Weighted clusters for the spin-1/2 XY model on the frustrated bilayer honeycomb lattice, J = (1, 0.8, 0.2), Δ = 0

Spins 1/2 sit on the infinite frustrated bilayer honeycomb lattice. Its 2D cell has four sites (A1 to A4), and A4(−1,0) is A4 shifted by (−1,0) cells. Each cell's 14 bonds form three symmetry classes:
class 1, J₁ = 1: A1–A4, A1–A4(−1,0), A1–A4(0,−1), A2–A3, A2–A3(1,0), A2–A3(0,1) (in a layer, making separate nets)
class 2, J₂ = 0.8: A1–A3, A2–A4 (rungs, making dimers)
class 3, J₃ = 0.2: A1–A2, A1–A2(−1,0), A1–A2(0,−1), A3–A4, A3–A4(−1,0), A3–A4(0,−1) (diagonals between the layers, making separate nets)
H = Σ J (SˣᵢSˣⱼ + SʸᵢSʸⱼ + Δ SᶻᵢSᶻⱼ) counts each bond once, with Δ = 0 and ħ = 1. Bound the ground-state energy per site, e.

Bounds are rounded outwards (lower ones down, upper ones up). Unless stated otherwise, gaps and percentages come from the printed numbers.

Let t₁, t₂, t₃ be the means of ⟨SˣSˣ + SʸSʸ⟩ over each class and z₁, z₂, z₃ those of ⟨SᶻSᶻ⟩ over each class. Then e = 1.5 t₁ + 0.4 t₂ + 0.3 t₃. One bond splits by its total Sᶻ, with levels −0.5, 0.5, 0 in class 1; −0.4, 0.4, 0 in class 2; −0.1, 0.1, 0 in class 3. Term by term, e ≥ −(3/2) × 0.5 − (1/2) × 0.4 − (3/2) × 0.1 = −1.1000.

Any state bounds e from above. These repeat a unit along the given cell vectors, perhaps with commuting or disjoint gates on top, so that interval arithmetic can evaluate them on the infinite lattice.
optimized unit | repeated by | e ≤
four unentangled spins | (1,0) (0,1) | −0.4 + 10⁻⁶
four spins with 14 commuting gates exp(−iθSᶻSᶻ), one a bond, in local axes | (1,0) (0,1) | −0.4450
one 12-site cluster | (1,1) (1,−2) | −0.4360
one 16-site cluster joined by four 4-site gates | (2,0) (0,2) | −0.4492

For Anderson's cluster bound, spread one cell's total couplings, 6 for t₁, 1.6 for t₂, 1.2 for t₃, 0 for z₁, 0 for z₂ and 0 for z₃, over the matching terms in a cluster, to make an operator W. Averaged over its symmetry copies, ⟨W⟩ = 4e in the ground state, so e ≥ λ/4 for its lowest eigenvalue λ. The weights can be tuned, and other terms added with weights that cancel over equivalent places, since neither changes that average. These are six of 45 clusters tried with tuned weights, each the best trade-off of bound and simplicity in its size range, except IV, picked as a weaker contrast:
I, A1 with four of its seven neighbours: A1, A3, A4, A4(−1,0), A4(0,−1)
II, a triangle with four of its nine neighbours: A1, A2, A3, A2(−1,0), A2(0,−1), A3(1,0), A3(0,1)
III, a class-1 bond with six of its ten neighbours: A1, A4, A2, A3, A1(1,0), A1(0,1), A4(−1,0), A4(0,−1)
IV, a class-2 bond with its six neighbours: A1, A3, A2, A4, A2(−1,0), A2(0,−1), A4(−1,0), A4(0,−1)
V, a class-2 bond with its six neighbours and four further sites: A1, A3, A2, A4, A2(−1,0), A2(0,−1), A4(−1,0), A4(0,−1), A1(1,−1), A1(−1,1), A1(−1,0), A1(0,−1)
VI, A1 with its seven neighbours and six further sites: A1, A3, A4, A4(−1,0), A4(0,−1), A2, A2(−1,0), A2(0,−1), A1(1,0), A1(−1,0), A1(0,1), A1(0,−1), A1(1,−1), A1(−1,1)

The table has certified lower bounds on e, with the number of free weights in brackets. The gap is from a row's best bound to the best trial state's energy, relative to that energy's magnitude, 0.4492.
cluster | sites | bonds by class | equal weights | tuned weights | added pair terms | added four-site terms | gap | seconds
I | 5 | 3+1+3 | −0.5108 | none free | none free | none free | 14% | <0.1
II | 7 | 5+1+3 | −0.5113 | −0.4886 (6) | −0.4824 (12) | −0.4824 (60) | 7.4% | 0.3
III | 8 | 6+2+6 | −0.5325 | −0.4819 (6) | −0.4814 (8) | −0.4811 (27) | 7.1% | 0.8
IV | 8 | 6+4+6 | −0.5185 | −0.5079 (2) | none free | −0.5074 (3) | 13% | 0.6
V | 12 | 10+4+10 | −0.4960 | −0.4719 (24) | −0.4654 (54) | not run | 3.6% | 10
VI | 14 | 12+4+12 | −0.4874 | −0.4677 (10) | −0.4648 (20) | not run | 3.5% | 9
On VI, tuned weights close 52% of the gap from −0.4874 and added pair terms 7.6%. The 7 sites of II beat the 8 of IV by 0.025.

Number the sites of VI from 1 to 14. Each row's terms share its weight evenly.
for | terms | equal weight | mean in a ground state of that W | tuned weight
t₁ | 1–3, 1–4, 1–5 | 1.5 | −0.259 | 4.519
t₁ | 2–6, 2–7, 2–8 | 1.5 | −0.319 | 0.045
t₁ | 3–9, 3–11, 4–10, 4–14, 5–12, 5–13 | 3 | −0.325 | 1.436
t₂ | 1–2 | 0.4 | −0.193 | 0.637
t₂ | 3–6, 4–7, 5–8 | 1.2 | −0.210 | 0.963
t₃ | 1–6, 1–7, 1–8 | 0.3 | 0.198 | 0.012
t₃ | 2–3, 2–4, 2–5 | 0.3 | 0.156 | 0.551
t₃ | 6–9, 6–11, 7–10, 7–14, 8–12, 8–13 | 0.6 | 0.189 | 0.637
z₁ | 1–3, 1–4, 1–5 | 0 | −0.043 | −1.135
z₁ | 2–6, 2–7, 2–8 | 0 | −0.078 | −0.018
z₁ | 3–9, 3–11, 4–10, 4–14, 5–12, 5–13 | 0 | −0.083 | 1.153
z₂ | 1–2 | 0 | −0.026 | 0.055
z₂ | 3–6, 4–7, 5–8 | 0 | −0.037 | −0.055
z₃ | 1–6, 1–7, 1–8 | 0 | 0.001 | −0.352
z₃ | 2–3, 2–4, 2–5 | 0 | 0.004 | 0.102
z₃ | 6–9, 6–11, 7–10, 7–14, 8–12, 8–13 | 0 | −0.001 | 0.25
Equal weights let t₁ be −0.325 on 3–9 but −0.259 on the equivalent 1–3. Tuning gives these two terms the weights 0.24 and 1.5, and both means become −0.289 in a mixture of the tuned W's lowest states. For total Sᶻ = 0, 1, 2, 3, 4, W's lowest levels are −1.8709, −1.8641, −1.8433, −1.8052, −1.7382, and no other sector goes below the least of them. With these rounded weights, interval Cholesky factorization proves W ≥ −1.8709, so e ≥ −0.4678. The table's −0.4677 comes from a separate certificate, with the weights tuned to seven decimals.

That optimum still tells apart operators that the lattice makes equivalent. Added terms equalize the sets (a), (b) and (c) in turn, each the best of up to four tried, using nine of the ten further free weights.
set | added terms | mean just before its turn | weight
(a) | SˣSˣ + SʸSʸ on 1–9, 1–10, 1–11, 1–12, 1–13, 1–14 | 0.233 | −0.76
(a) | SˣSˣ + SʸSʸ on 3–4, 3–5, 4–5 | 0.239 | −0.1
(a) | SˣSˣ + SʸSʸ on 6–7, 6–8, 7–8 | 0.244 | 0.15
(a) | SˣSˣ + SʸSʸ on 9–11, 10–14, 12–13 | 0.269 | 0.74
(a) | SˣSˣ + SʸSʸ on 9–13, 10–12, 11–14 | 0.255 | −0.03
(b) | Sᶻ₁Sᶻ₉, Sᶻ₁Sᶻ₁₁, Sᶻ₁Sᶻ₁₃, Sᶻ₁Sᶻ₁₀, Sᶻ₁Sᶻ₁₂, Sᶻ₁Sᶻ₁₄ | −0.007 | −0.58
(b) | Sᶻ₃Sᶻ₄, Sᶻ₄Sᶻ₅, Sᶻ₃Sᶻ₅ | −0.008 | 0.33
(b) | Sᶻ₆Sᶻ₇, Sᶻ₇Sᶻ₈, Sᶻ₆Sᶻ₈ | −0.003 | 0
(b) | Sᶻ₁₀Sᶻ₁₄, Sᶻ₉Sᶻ₁₁, Sᶻ₁₂Sᶻ₁₃ | 0.010 | 0.3
(b) | Sᶻ₁₀Sᶻ₁₂, Sᶻ₉Sᶻ₁₃, Sᶻ₁₁Sᶻ₁₄ | −0.008 | −0.05
(c) | SˣSˣ + SʸSʸ on 2–9, 2–10, 2–11, 2–12, 2–13, 2–14 | −0.233 | −0.42
(c) | SˣSˣ + SʸSʸ on 3–7, 3–8, 4–6, 4–8, 5–6, 5–7 | −0.229 | 0.42
The 16 earlier weights are now 2.78, 0.34, 2.88, 0.9, 0.7, 0.42, 0.2, 0.58, 0.71, −0.19, −0.52, −0.39, 0.39, −0.03, −0.12, 0.15. With this rounding, W ≥ −1.8590, so e ≥ −0.4648, a gain of 0.003. With unrounded weights, the three steps bring 61%, 33% and 6% of the gain.

So −0.4648 ≤ e ≤ −0.4492, which is 0.0492 to 0.0648 below the unentangled state's −0.4. Diagonalizing 16 sites with periods (2,−2) (1,1) gives an uncertified −0.4683, which the lower bound rules out for the infinite lattice.
uncertified mean | optimum of cluster VI | best trial state | difference × coefficient in e
t₁ | −0.2862 | −0.2762 | 0.0150
t₂ | −0.2617 | −0.2514 | 0.0041
t₃ | 0.2307 | 0.2185 | −0.0037
z₁ | −0.0568 | −0.0515 | 0.0000
z₂ | −0.0412 | −0.0348 | 0.0000
z₃ | 0.0007 | 0.0049 | 0.0000
The last column adds up to 0.0154, which differs from cluster VI's gap of 0.0156 owing to rounding.

Retuning cluster V, without added terms, at other values of Δ gives these bounds, beside some of its uncertified means:
Δ | e ≥ | z₁ | z₂ | z₃
−0.6 | −0.4184 | −0.04 | −0.02 | 0.002
−0.4 | −0.4336 | −0.05 | −0.03 | 0.0003
−0.2 | −0.4515 | −0.06 | −0.03 | 0.001
0.2 | −0.4948 | −0.07 | −0.04 | 0.003
0.4 | −0.5203 | −0.08 | −0.04 | 0.01
0.8 | −0.5800 | −0.10 | −0.06 | 0.02
Used as a trial state at another Δ, the original ground state has energy e + (1.5 z₁ + 0.4 z₂ + 0.3 z₃)(Δ), which can't be below that row's bound. Since e ≤ −0.4492, Δ = 0.8 gives 1.5 z₁ + 0.4 z₂ + 0.3 z₃ ≥ (−0.5800 + 0.4492)/0.8 ≥ −0.164 and Δ = −0.6 gives 1.5 z₁ + 0.4 z₂ + 0.3 z₃ ≤ (−0.4184 + 0.4492)/(−0.6) ≤ −0.051.